Anticommuting sets for an Ising model with Dzyaloshinskii–Moriya terms on a triangle

Each site has a spin ½ with Pauli matrices X, Y, Z, and a string is a product of these. Enclose the lowest eigenvalue E₀ of
  (a) H = −2Z₁Z₂ − 2Z₁Z₃ − 2Z₂Z₃ + X₁Z₂ − Z₁X₂ + 2X₁Z₃ − 2Z₁X₃ + X₂Z₃ − Z₂X₃
  (b) H = −3Z₁Z₂ − 3Z₁Z₃ − 3Z₂Z₃ + X₁Z₂ − Z₁X₂ + X₁Z₃ − Z₁X₃ + X₂Z₃ − Z₂X₃
  (c) H = −4Z₁Z₂ − 4Z₁Z₃ − 4Z₂Z₃ + X₁Z₂ − Z₁X₂ + X₁Z₃ − Z₁X₃ + X₂Z₃ − Z₂X₃

Bounds are rounded outwards (lower ones down, upper ones up). Percentages come from the rounded numbers as printed.

(a) Giving each term its own lowest eigenvalue, E₀ ≥ −14. These terms anticommute:
  Z₁Z₂ with X₁Z₂, Z₁X₂, X₁Z₃, X₂Z₃
  Z₁Z₃ with X₁Z₂, X₁Z₃, Z₁X₃, Z₂X₃
  Z₂Z₃ with Z₁X₂, Z₁X₃, X₂Z₃, Z₂X₃
  X₁Z₂ with Z₁X₃, X₂Z₃
  Z₁X₂ with X₁Z₃, Z₂X₃
  X₁Z₃ with Z₂X₃
  Z₁X₃ with X₂Z₃
A sum Σ aP of mutually anticommuting strings squares to Σ a², so it is at least −√(Σ a²). Splitting the terms into such groups,
  X₁Z₂ − 2Z₁Z₂ ≥ −√(1 + 4) = −√5
  −2Z₁X₃ + X₂Z₃ − 2Z₂Z₃ ≥ −√(4 + 1 + 4) = −3
  −Z₂X₃ + 2X₁Z₃ − 2Z₁Z₃ ≥ −√(1 + 4 + 4) = −3
  −Z₁X₂ ≥ −1
and E₀ ≥ −7 − √5 ≥ −9.2361.

Putting a = ⟨P⟩ gives Σ⟨P⟩² ≤ 1 on any such set. These inequalities can be added with weights, even where the sets overlap. The weighted sets
  6 × {Z₁Z₂, Z₁X₂, X₁Z₃}
  4 × {Z₁Z₃, X₁Z₂, Z₁X₃}
  4 × {Z₁Z₃, X₁Z₃, Z₂X₃}
  1 × {Z₁Z₂, X₁Z₂, X₂Z₃}
  1 × {Z₂Z₃, Z₁X₂, Z₂X₃}
  6 × {Z₂Z₃, Z₁X₃, X₂Z₃}
add up to 7⟨Z₁Z₂⟩² + 8⟨Z₁Z₃⟩² + 7⟨Z₂Z₃⟩² + 5⟨X₁Z₂⟩² + 7⟨Z₁X₂⟩² + 10⟨X₁Z₃⟩² + 10⟨Z₁X₃⟩² + 7⟨X₂Z₃⟩² + 5⟨Z₂X₃⟩² ≤ 22. By Cauchy–Schwarz, with each squared coupling divided by its coefficient in that sum,
  ⟨H⟩² ≤ 22·(4/7 + 4/8 + 4/7 + 1/5 + 1/7 + 4/10 + 4/10 + 1/7 + 1/5) = 2409/35,
so E₀ ≥ −8.2963.

For an upper bound, take the state (unnormalized, with Z = 1 on ↑):
  6|↑↑↑⟩ + 2|↑↑↓⟩ − 2|↓↑↑⟩ + |↓↓↑⟩ − |↓↓↓⟩ on sites 1, 2 and 3, with ⟨X₁Z₂⟩ = ⟨X₁Z₃⟩ = −12/23, ⟨Z₁X₂⟩ = 2/23, ⟨Z₁Z₂⟩ = 19/23, ⟨Z₁X₃⟩ = ⟨Z₂X₃⟩ = 13/23, ⟨Z₁Z₃⟩ = 14/23, ⟨X₂Z₃⟩ = −2/23, ⟨Z₂Z₃⟩ = 18/23
This gives ⟨H⟩ = −2·(19/23) − 2·(14/23) − 2·(18/23) − 12/23 − 2/23 + 2·(−12/23) − 2·(13/23) − 2/23 − 13/23 = −181/23 ≤ −7.8695.

Hence −8.2963 ≤ E₀ ≤ −7.8695, a gap of 5.4% of the trial energy's depth below the spectrum's mean (at 0). Numerically (uncertified) E₀ ≈ −7.9301, so the lower bound has 86% of the slack.

(b) Term by term, E₀ ≥ −15. Grouping the terms,
  X₁Z₂ − 3Z₁Z₂ ≥ −√(1 + 9) = −√10
  −Z₁X₃ + X₂Z₃ − 3Z₂Z₃ ≥ −√(1 + 1 + 9) = −√11
  −Z₂X₃ + X₁Z₃ − 3Z₁Z₃ ≥ −√(1 + 1 + 9) = −√11
  −Z₁X₂ ≥ −1
and E₀ ≥ −1 − √10 − 2√11 ≥ −10.7956.

The weighted sets
  1 × {Z₁Z₂, Z₁X₂, X₁Z₃}
  1 × {Z₁Z₃, X₁Z₂, Z₁X₃}
  1 × {Z₁Z₃, X₁Z₃, Z₂X₃}
  1 × {Z₁Z₂, X₁Z₂, X₂Z₃}
  1 × {Z₂Z₃, Z₁X₂, Z₂X₃}
  1 × {Z₂Z₃, Z₁X₃, X₂Z₃}
add up to 2⟨Z₁Z₂⟩² + 2⟨Z₁Z₃⟩² + 2⟨Z₂Z₃⟩² + 2⟨X₁Z₂⟩² + 2⟨Z₁X₂⟩² + 2⟨X₁Z₃⟩² + 2⟨Z₁X₃⟩² + 2⟨X₂Z₃⟩² + 2⟨Z₂X₃⟩² ≤ 6. By Cauchy–Schwarz,
  ⟨H⟩² ≤ 6·(9/2 + 9/2 + 9/2 + 1/2 + 1/2 + 1/2 + 1/2 + 1/2 + 1/2) = 99,
so E₀ ≥ −3√11 ≥ −9.9499.

For an upper bound, take the state:
  6|↑↑↑⟩ + |↑↑↓⟩ − |↓↑↑⟩ on sites 1, 2 and 3, with ⟨X₁Z₂⟩ = ⟨X₁Z₃⟩ = −6/19, ⟨Z₁X₂⟩ = ⟨X₂Z₃⟩ = 0, ⟨Z₁Z₂⟩ = ⟨Z₂Z₃⟩ = 18/19, ⟨Z₁X₃⟩ = ⟨Z₂X₃⟩ = 6/19, ⟨Z₁Z₃⟩ = 17/19
This gives ⟨H⟩ = −3·(18/19) − 3·(17/19) − 3·(18/19) − 6/19 − 6/19 − 6/19 − 6/19 = −183/19 ≤ −9.6315.

Hence −9.9499 ≤ E₀ ≤ −9.6315, a gap of 3.3% of the trial energy's depth below the spectrum's mean (at 0). Numerically E₀ ≈ −9.6487, so the lower bound has 95% of the slack.

(c) Term by term, E₀ ≥ −18. Grouping the terms,
  X₁Z₂ − 4Z₁Z₂ ≥ −√(1 + 16) = −√17
  −Z₁X₃ + X₂Z₃ − 4Z₂Z₃ ≥ −√(1 + 1 + 16) = −3√2
  −Z₂X₃ + X₁Z₃ − 4Z₁Z₃ ≥ −√(1 + 1 + 16) = −3√2
  −Z₁X₂ ≥ −1
and E₀ ≥ −1 − 6√2 − √17 ≥ −13.6084.

The weighted sets
  1 × {Z₁Z₂, Z₁X₂, X₁Z₃}
  1 × {Z₁Z₃, X₁Z₂, Z₁X₃}
  1 × {Z₁Z₃, X₁Z₃, Z₂X₃}
  1 × {Z₁Z₂, X₁Z₂, X₂Z₃}
  1 × {Z₂Z₃, Z₁X₂, Z₂X₃}
  1 × {Z₂Z₃, Z₁X₃, X₂Z₃}
add up to 2⟨Z₁Z₂⟩² + 2⟨Z₁Z₃⟩² + 2⟨Z₂Z₃⟩² + 2⟨X₁Z₂⟩² + 2⟨Z₁X₂⟩² + 2⟨X₁Z₃⟩² + 2⟨Z₁X₃⟩² + 2⟨X₂Z₃⟩² + 2⟨Z₂X₃⟩² ≤ 6. By Cauchy–Schwarz,
  ⟨H⟩² ≤ 6·(16/2 + 16/2 + 16/2 + 1/2 + 1/2 + 1/2 + 1/2 + 1/2 + 1/2) = 162,
so E₀ ≥ −9√2 ≥ −12.7280.

For an upper bound, take the state:
  7|↑↑↑⟩ + |↑↑↓⟩ − |↓↑↑⟩ on sites 1, 2 and 3, with ⟨X₁Z₂⟩ = ⟨X₁Z₃⟩ = −14/51, ⟨Z₁X₂⟩ = ⟨X₂Z₃⟩ = 0, ⟨Z₁Z₂⟩ = ⟨Z₂Z₃⟩ = 49/51, ⟨Z₁X₃⟩ = ⟨Z₂X₃⟩ = 14/51, ⟨Z₁Z₃⟩ = 47/51
This gives ⟨H⟩ = −4·(49/51) − 4·(47/51) − 4·(49/51) − 14/51 − 14/51 − 14/51 − 14/51 = −212/17 ≤ −12.4705.

Hence −12.7280 ≤ E₀ ≤ −12.4705, a gap of 2.1% of the trial energy's depth below the spectrum's mean (at 0). Numerically E₀ ≈ −12.4923, so the lower bound has 92% of the slack.